Which operators carry a lower bound: 6 electrons in 4 orbitals of the nitronium ion with its N–O3 bond stretched to 1.25 Å

The nitronium ion (NO₂⁺, SMILES O=[N+]=O, with its heavy atoms numbered from the left), with its N–O3 bond stretched from 1.09 to 1.25 Å. Bond lengths in Å: O1–N 1.09. We keep 6 electrons in 4 atom-centred combinations of RHF/6-31G* orbitals, and freeze the other 16. They are 1 = sp(O1), 2 = p(O1), 3 = p(N), 4 = p(O3).

Let a_p and b_p remove an up and a down electron from orbital p, and E_pq = a_p†a_q + b_p†b_q. Then H = Σ h_pq E_pq + ½ Σ (pq|rs) (E_pq E_rs − δ_qr E_ps) is defined by these rounded integrals, with h_pq = h_qp and (pq|rs) = (qp|rs) = (rs|pq). Any others are set to zero. That can drop small repulsion integrals, apart from their mean field, which we add to h. With that and the rounding, this H is only a model of the active space. Energies are in millihartree.
h11 = −3963, h22 = −3637, h33 = −3014, h44 = −2558, h23 = −185, h24 = 11, h34 = −107
(11|11) = 912, (11|22) = 781, (11|33) = 363, (11|44) = 204, (22|22) = 856, (22|33) = 428, (22|44) = 226, (33|33) = 803, (33|44) = 386, (44|44) = 826
(12|12) = 124, (13|13) = 4, (23|23) = 7, (34|34) = 5
(11|23) = −12, (11|24) = 9, (11|34) = −10, (22|24) = 7, (22|34) = −12, (33|23) = −2, (33|24) = −6, (33|34) = −11, (44|23) = −10, (44|24) = 9
(12|13) = −12, (12|14) = 4, (23|34) = −2

E₀ is the lowest energy of this finite-basis H for N↑ = 3 up and N↓ = 3 down electrons. Write u_p = a_p†a_p and d_p = b_p†b_p for the occupations. ⟨H⟩ is linear in the moments, the expectation values of normal-ordered products, which make up the reduced density matrices (RDMs). As H is real, we can take the state to be real, so that a product and its adjoint have the same moment. We also average every state over exchanging up and down, so that ⟨d1⟩ = ⟨u1⟩ and so on. Minimizing ⟨H⟩ over all values of the moments that meet a chosen set of necessary conditions is a semidefinite program, and gives a lower bound (the variational 2-RDM method, or bootstrap).

The N-representability conditions that we impose are:
- Sum rules: ⟨(N↑ − 3)X⟩ = ⟨(N↓ − 3)X⟩ = 0, where X is 1, a_p†a_q or b_p†b_q.
- Box bounds: a product of occupations has a moment between 0 and 1, and any other moment is within ±0.5.
- ⟨A†A⟩ ≥ 0 for each single operator A that is a product of one or two creators or annihilators.
- The square O†O has ⟨O†O⟩ ≥ 0 for every real combination O of the operators in a chosen basis, so that their moment matrix ⟨A†B⟩ is positive semidefinite. It has a block for each way of changing N↑ and N↓, up to exchanging them: a†a (with b†b and 1), a†b, aa, ba, a†a†, a†b†, a and a†. Complete blocks give the P (pair), Q (hole pair) and G (particle–hole) conditions. With only two holes, Q alone would already be exact.

This H is small enough to diagonalize, so we do that first. To make a trial state, we take the main kets of the exact lowest state, and optimize and round their amplitudes. This trial state, which we don't normalize, gives an upper bound. In its kets, pq creates the singlet pair a_p†b_q† + a_q†b_p†, and pp creates a_p†b_p†.
ψ = 50|11 22 44⟩ + 49|11 23 44⟩ + 39|11 22 34⟩ − 34|11 24 33⟩ + 22|11 33 44⟩ + 12|11 22 33⟩ − 2|22 33 44⟩
Its energy is U ≈ −13782.310, and its correlation energy, counted from the determinant of its most occupied natural orbitals, is 38. The orbitals hold 2.00, 1.39, 1.03 and 1.58 electrons. By the gap we mean U minus the lower bound, and by a gain or loss a rise or fall of the lower bound. We also use E₀ to judge our progress and decide when to stop.

We start with all 101 operators in the basis. The bound is then −13782.323, and the gap is 0.013. Adding the T1 and T2 conditions as well, ⟨O†O + OO†⟩ ≥ 0 for every cubic O, would leave 0.013. The question is which of our operators the bound needs, if we let the gap grow to a limit of about 8.5. Choices are made before rounding, and ties or very near ties are broken arbitrarily. Gains, losses and computed bounds follow from the rounded gaps, so a very small gain or loss shows as zero. Moments, matrix entries, weights and other diagnostics are each rounded from unrounded values, so they can disagree in the last digits, or show as zero when small. Numbers are computed in floating point unless they are called proved. Proved bounds are rounded outwards, and the windows between them come from the printed numbers, as do percentages. By the minimizer we mean the optimal moments, taken near their analytic centre if they aren't unique.

Leaving aside the smallest blocks:
block | operators | gap without it | gap with no other block
a†a | 33 | 0.013 | 21.44
a†b | 16 | 0.013 | 42.5
aa | 6 | 0.013 | 591
ba | 16 | 0.013 | 550
a†a† | 6 | 0.013 | 742
a†b† | 16 | 15.72 | 16.74

The dual solution is a certificate: it writes ⟨H⟩ as the bound plus nonnegative terms, such as weighted squares. A term's slack is its value in ψ, so the slacks add up to the gap and show where the bound, or ψ, falls short. In a tight certificate, an operator's square can therefore have a large weight only if the operator nearly annihilates ψ. A certificate's split into squares isn't unique, so squares that we quote in different places can come from different splits.

These are some of the certificate's main squares:
weight | operator | slack
714 | a2†b2† + 0.21 a2†b3† + 0.21 a3†b2† + 0.04 a3†b3† + … | <0.0001
389 | a3†b3† + 0.33 a2†b3† + 0.33 a3†b2† + 0.21 a3†b4† + … | 0.002
168 | a2†b4† + 0.54 a3†b4† + 0.29 a2†b3† + … | 0.0003
168 | a4†b2† + 0.54 a4†b3† + 0.29 a3†b2† + … | 0.0003
64 | u2 − 0.65 d3 − 0.63 d2 − 0.53 d4 + … | 0.0001
57 | a3†b2 + 0.68 a2†b2 + 0.36 a3†b4 + 0.27 a2†b4 + … | 0.0004
49 | u3 − 0.55 d2 + 0.5 a2†a3 − 0.42 d4 + … | 0.0002
To see why a2†b2† and a2†b3† go together, note that a2†b2†|11 33 44⟩ = −a2†b3†|11 23 44⟩. These kets have amplitudes 22 and 49 in ψ, so they cancel in a2†b2† + 0.45 a2†b3†. Its square averages to less than 0.00001 in ψ, against 0.036 for a2†b2† alone.
The operator a3†b3† + 1.3 a2†b3† puts an electron into the bonding combination of p(N) and p(O1), φ3 + 1.3φ2 (where φ_p is orbital p), which already holds 0.98 up electrons. So its square averages to only 0.014 in ψ, against 0.19 for a3†b3† alone.
The operator a2†b4† + 0.8 a3†b4† puts an electron into the bonding combination of p(O1) and p(N), φ2 + 0.8φ3, which already holds 0.98 up electrons. So its square averages to only 0.00059 in ψ, against 0.087 for a2†b4† alone.

We first remove the whole of blocks a†b, aa, ba, a†a†, a and a†, which leaves a gap of 0.013. We then try removing each operator in turn, and drop the constant, u1, a1†a4, a2†a4, a3†a1, a4†a1, a4†a2, a4†a3, d1, b4†b1, b4†b2, b4†b3, a1†b2†, a1†b3†, a1†b4†, a2†b1†, a2†b4†, a3†b1† and a4†b1†, which add little. That leaves a gap of 0.022. From here we remove one operator at a time. Removing an operator is like adding an infinite ε to its diagonal entry in the moment matrix. As ε grows, the bound falls at the rate Z, the operator's diagonal entry in the certificate's Gram matrix. But Z shrinks as other operators take over, at first over the range r = −Z/(dZ/dε). So Zr is a rough guide to the loss. It is usually too low, and far too low if the others can't take over fully. One extra solve gives Z and r for every operator, from the interior-point solver's Hessian on the central path at a barrier weight of gap/200. The first time, we try every removal by solving again. After that we try the four with the least Zr, five at random, and those that lost least when last tried. We take the one that loses least, and the tables show it with a random sample of the others that we tried.

With 30 operators left, the gap is 0.022. We try 30 removals, and show 8.
operator | Z | r | Zr | loss
a1†a3 | 21 | 0.000094 | 0.002 | 4.00
a2†a1 | 0.43 | 0.022 | 0.009 | 0.029
a2†a3 | 20 | 0.0025 | 0.050 | 0.060
a3†a4 | 80 | 0.0029 | 0.23 | 4.50
b3†b4 | 103 | 0.0011 | 0.11 | 1.581
a1†b1† | 996 | 0.000079 | 0.079 | 3.87
a2†b3† | 177 | 0.000002 | <0.001 | 0.229
a3†b3† | 291 | 0.00019 | 0.055 | 20.52
We remove a2†a1, which moves an electron from sp(O1) to p(O1). That makes d2 matter more: its loss rises from 0.427 to 0.678.
The new minimizer has this moment matrix. For A = b1†b3, B = b1†b4 and C = a2†a1,
⟨A†A⟩ = ⟨u3⟩ − ⟨u1u3⟩ = 0.00043
⟨A†B⟩ = ⟨a3†a4⟩ − ⟨u1a3†a4⟩ = 0.00033, ⟨B†B⟩ = ⟨u4⟩ − ⟨u1u4⟩ = 0.00043
⟨A†C⟩ = ⟨a1†b1†b3a2⟩ = 0.0085, ⟨B†C⟩ = ⟨a1†b1†b4a2⟩ = −0.0059, ⟨C†C⟩ = ⟨u1⟩ − ⟨u1u2⟩ = 0.30
So O = A − 0.9B − 0.05C has ⟨O†O⟩ = −0.00045, against 0.00011 in ψ.

With 29 operators left, the gap is 0.051. We try 11 removals, and show 8.
operator | Z | r | Zr | loss
a1†a2 | 464 | 0.000093 | 0.043 | 131.9
a2†a3 | 23 | 0.0070 | 0.16 | 0.267
b2†b1 | 3.9 | 0.0061 | 0.024 | 0.055
b2†b3 | 75 | 0.0022 | 0.17 | 0.058
b3†b1 | 3.6 | 0.0082 | 0.030 | 0.077
b3†b2 | 30 | 0.0023 | 0.069 | 0.235
a3†b2† | 248 | 0.000002 | <0.001 | 0.313
a4†b3† | 88 | 0.00049 | 0.043 | 1.089
We remove b2†b1, which moves an electron from sp(O1) to p(O1).
The new minimizer has ⟨a1†b2†b1a2⟩ = −0.0004 (0.0000 in ψ; coefficient 248 in ⟨H⟩, counting every term with this moment) and ⟨a1†b1†b3a2⟩ = 0.0091 (0.0074 in ψ; coefficient −48 in ⟨H⟩). For A = a1†a2, B = b1†b2, C = b2†b1 and D = b3†b1,
⟨A†A⟩ = ⟨u2⟩ − ⟨u1u2⟩ = 0.00048
⟨A†B⟩ = ⟨a1†b2†b1a2⟩ = −0.00036, ⟨B†B⟩ = ⟨u2⟩ − ⟨u1u2⟩ = 0.00048
⟨A†C⟩ = ⟨a1†b1†b2a2⟩ = −0.00410, ⟨B†C⟩ = 0, ⟨C†C⟩ = ⟨u1⟩ − ⟨u1u2⟩ = 0.303
⟨A†D⟩ = ⟨a1†b1†b3a2⟩ = 0.00912, ⟨B†D⟩ = 0, ⟨C†D⟩ = −⟨u1a2†a3⟩ = −0.3650, ⟨D†D⟩ = ⟨u1⟩ − ⟨u1u3⟩ = 0.483
So O = A + 0.6B − 0.1C − 0.1D has ⟨O†O⟩ = −0.00022, against 0.00016 in ψ.

With 28 operators left, the gap is 0.106. We try 10 removals, and show 7.
operator | Z | r | Zr | loss
b1†b3 | 18 | 0.00043 | 0.008 | 4.00
d2 | 512 | 0.00052 | 0.27 | 0.981
b3†b1 | 0.11 | 0.16 | 0.018 | 0.036
b3†b2 | 27 | 0.0025 | 0.068 | 0.253
d3 | 562 | 0.00046 | 0.26 | 1.777
a2†b3† | 255 | 0.000005 | 0.001 | 0.517
a3†b2† | 260 | 0.000005 | 0.001 | 0.321
We remove b3†b1, which moves an electron from sp(O1) to p(N).
The new minimizer has ⟨a1†b3†b1a3⟩ = −0.0005 (0.0000 in ψ; coefficient 8 in ⟨H⟩). For A = a1†a3, B = b1†b3, C = a1†a2 and D = b3†b1,
⟨A†A⟩ = ⟨u3⟩ − ⟨u1u3⟩ = 0.00052
⟨A†B⟩ = ⟨a1†b3†b1a3⟩ = −0.00052, ⟨B†B⟩ = ⟨u3⟩ − ⟨u1u3⟩ = 0.00052
⟨A†C⟩ = ⟨a2†a3⟩ − ⟨u1a2†a3⟩ = 0.00003, ⟨B†C⟩ = ⟨a1†b2†b1a3⟩ = −0.00003, ⟨C†C⟩ = ⟨u2⟩ − ⟨u1u2⟩ = 0.0005
⟨A†D⟩ = ⟨a1†b1†b3a3⟩ = −0.0098, ⟨B†D⟩ = 0, ⟨C†D⟩ = ⟨a1†b1†b3a2⟩ = 0.0095, ⟨D†D⟩ = ⟨u1⟩ − ⟨u1u3⟩ = 0.48
So O = A + 0.8B − 0.4C + 0.03D has ⟨O†O⟩ = −0.00029, against 0.00035 in ψ.

With 27 operators left, the gap is 0.142. We try 10 removals, and show 5.
operator | Z | r | Zr | loss
a3†a4 | 76 | 0.046 | 3.5 | 4.52
b1†b3 | 18 | 0.00050 | 0.009 | 4.01
b2†b3 | 76 | 0.0051 | 0.39 | 0.094
d3 | 574 | 0.00046 | 0.26 | 1.787
a2†b3† | 250 | 0.000006 | 0.002 | 0.526
We remove b2†b3, which moves an electron from p(N) to p(O1). That makes d2 matter more: its loss rises from 1.014 to 8.52.

With 26 operators left, the gap is 0.236. We try 14 removals, and show 6.
operator | Z | r | Zr | loss
a2†a3 | 25 | 0.0087 | 0.22 | 0.443
a3†a2 | 98 | 0.016 | 1.6 | 1.635
b2†b4 | 11 | 0.019 | 0.21 | 24.16
b3†b2 | 137 | 0.015 | 2.1 | 2.96
a3†b4† | 86 | 0.000071 | 0.006 | 5.56
a4†b2† | 28 | 0.00066 | 0.018 | 9.94
We remove a2†a3, which moves an electron from p(N) to p(O1). That makes a4†b2† matter more: its loss rises from 9.94 to 13.01.

With 25 operators left, the gap is 0.679. We try 14 removals, and show 6.
operator | Z | r | Zr | loss
u3 | 220 | 0.0044 | 1.0 | 3.84
b1†b3 | 102 | 0.00012 | 0.012 | 4.16
b3†b2 | 116 | 0.052 | 6.0 | 6.33
b3†b4 | 40 | 0.020 | 0.80 | 1.450
a2†b3† | 142 | 0.00016 | 0.023 | 6.87
a3†b2† | 158 | 0.00017 | 0.027 | 6.87
We remove b3†b4, which moves an electron from p(O3) to p(N). That makes u4 matter more: its loss rises from 19.22 to 32.4.
The new minimizer has ⟨d4a3†a4⟩ = 0.2768 (0.272 in ψ; coefficient 0 in ⟨H⟩), ⟨u4⟩ = 0.7844 (0.7877 in ψ), ⟨a3†b4†b3a4⟩ = 0.123 (0.114 in ψ; coefficient 10 in ⟨H⟩), ⟨u3u4⟩ = 0.300 and ⟨u4d4⟩ = 0.5784. For O = u4 − d4 + 0.8 a3†a4 − 0.8 b3†b4,
⟨O†O⟩ = 2⟨u4⟩ + 1.28[⟨u4⟩ − ⟨u3u4⟩] − 2⟨u4d4⟩ − 3.2⟨d4a3†a4⟩ − 1.28⟨a3†b4†b3a4⟩ = 1.5688 + 0.6200 − 1.1568 − 0.8858 − 0.1574 = −0.0112, against 0.0042 in ψ.

With 24 operators left, the gap is 2.129. We try 10 removals, and show 6.
operator | Z | r | Zr | loss
u3 | 224 | 0.0083 | 1.9 | 2.56
b1†b3 | 76 | 0.00055 | 0.042 | 4.19
b3†b2 | 114 | 0.039 | 4.4 | 6.89
a1†b1† | 1352 | 0.014 | 19 | 159.0
a2†b3† | 146 | 0.00030 | 0.044 | 5.88
a4†b3† | 176 | 0.00029 | 0.051 | 6.87
We remove u3, which counts the up electrons in p(N). That makes a4†b2† matter more: its loss rises from 18.78 to 27.7.

Every removal that we try now would take the gap past our limit, so we stop. A check of all the removals shows that the cheapest, of a1†a3, would raise it to 8.67. We end with these 23 operators, for which the bound is −13787.00 and the gap is 4.69:
Block a†a: a1†a2, a1†a3, u2, a3†a2, a3†a4, u4, b1†b2, b1†b3, b1†b4, d2, b2†b4, b3†b2, d3, d4
Block a†b†: all but a1†b2†, a1†b3†, a1†b4†, a2†b1†, a2†b4†, a3†b1† and a4†b1†

Losses don't add. Two operators that can stand in for each other lose more together than the sum, and two that need each other lose less. We try a random 40 of the 203 pairs that share an orbital or a block. These are the three that lose most relative to the sum, the two that lose least, and two more at random:
A | B | without A | without B | without both
u2 | a3†a2 | 37.9 | 50.0 | 58.0
u2 | b3†b2 | 37.9 | 5.68 | 131.7
u2 | a2†b2† | 37.9 | 158.8 | 206.7
a3†a2 | d2 | 50.0 | 25.16 | 106.3
a3†a2 | a3†b3† | 50.0 | 124.0 | 129.8
a3†a4 | a3†b4† | 155.0 | 12.35 | 160.1
a2†b3† | a3†b4† | 6.48 | 12.35 | 36.4

For comparison, a greedy search upwards from an empty basis picks these, with the gap after each: a1†a2 and b1†b2 → 624; a2†a1 → 510; b1†b3 → 462; a4†a1 → 439; a3†a1 → 323; b1†b4 → 241.6; a3†b2†, a3†b4†, a4†b3† and a4†b4† → 177.3; b2†b1 → 164.2; a2†a3, b2†b3, b3†b2 and d4 → 136.7; a3†b3† → 130.1; a2†b3 and a3†b3 → 79.1; a2†b2† and a4†b2† → 53.0; a3†b2 → 39.6; a2†b2 → 34.5.

For a proof in whole numbers, we take the conditions that we chose, and leave out operators or split blocks wherever that loses little. We then search for whole numbers near their sum-of-squares certificate for 4⟨H⟩, by lattice reduction and simulated annealing. Each Gram matrix Z below is given by its lower triangle. It is positive semidefinite, since in Gaussian elimination no pivot is negative, and a zero pivot has only zeros beside it, and so Σ Z_AB ⟨A†B⟩ ≥ 0.

b1†b2: 1766
b1†b3: −1272 1224
b1†b4: 843 −801 560
a1†a2: 496 −66 32 506
a1†a3: −30 16 0 −75 82
Pivots: 1766, 308, 36, 78, 40

u2: 1267
u4: 1160 1138
d4: −1140 −1108 1082
d2: −1115 −1027 1007 983
a3†a2: 970 879 −865 −853 744
d3: −866 −824 806 764 −659 606
a3†a4: 785 769 −749 −695 595 −557 520
b2†b4: 448 445 −433 −397 339 −320 301 175
b3†b2: −451 −394 388 397 −348 299 −267 −151 168
Pivots: 1267, 76, 1.9, 0.15, 0.28, 0.57, 0.03, 0, 0

a4†b4†: 4171
a2†b2†: 0 3460
a1†b1†: 0 496 3399
a4†b2†: −445 −464 32 2599
a3†b3†: 20 28 16 −16 1189
a4†b3†: 327 −308 0 1275 295 987
a3†b2†: −38 642 −51 679 371 310 563
a3†b4†: 502 −31 0 −301 254 20 −111 377
a2†b3†: 38 758 −45 0 368 −9 376 −59 376
Pivots: 4171, 3460, 3328, 2486, 1189, 211, 28, 7.5, 0.09

Single squares, with |O|² = O†O: 7657|a3†a4†|² + 3117|a1†a4†|² + 598|a1†b3†|² + 3771|a1†b2†|²
Sum rules: (N↑ − 3)(−7617 + 4477 u1 + 3051 u2 − 2694 a2†a3 + 1766 a2†a4 − 299 u3 − 1762 a3†a4 − 5402 u4 + 283 d1 + 2194 d2 − 192 b2†b3 + 144 b2†b4 + 2023 d3 − 160 b3†b4 + 1349 d4)
Subtract the averages of all these from 4⟨H⟩. For example, these coefficients of 4⟨H⟩ split as follows:
⟨a2†a3⟩: −2960 = −2096 (a†a) − 6828 (a†b†) + 5964 (sum rules)
⟨a2†a4⟩: 176 = 2082 (a†a) + 2058 (a†b†) − 3964 (sum rules)
⟨a3†a4⟩: −1712 = −1602 (a†a) − 4114 (a†b†) + 4004 (sum rules)
⟨u1a3†a4⟩: −160 = 1602 (a†a) − 1762 (sum rules)
⟨d1a2†a3⟩: −192 = −192 (sum rules)
⟨d1a3†a4⟩: −160 = −160 (sum rules)
⟨u2a3†a4⟩: −192 = 1570 (a†a) − 1762 (sum rules)
⟨d2a3†a4⟩: −192 = −1390 (a†a) + 1358 (a†b†) − 160 (sum rules)
⟨u4a2†a3⟩: −160 = 2534 (a†a) − 2694 (sum rules)
⟨d4a2†a3⟩: −160 = −2518 (a†a) + 2550 (a†b†) − 192 (sum rules)
The remainder is −55115 − 34⟨u1d1⟩, which by the box bounds is at least −55149.
So E₀ ≥ −55149/4. The computed bound was −13787.00, so this shorter proof gives up 0.25.

With the trial state, we have proved −13787.25 ≤ E₀ ≤ −13782.30, a window of 4.95, or 13% of ψ's correlation energy. Our earlier diagonalization gave E₀ ≈ −13782.32, so the lower bound is off by 4.93 and the upper by 0.02.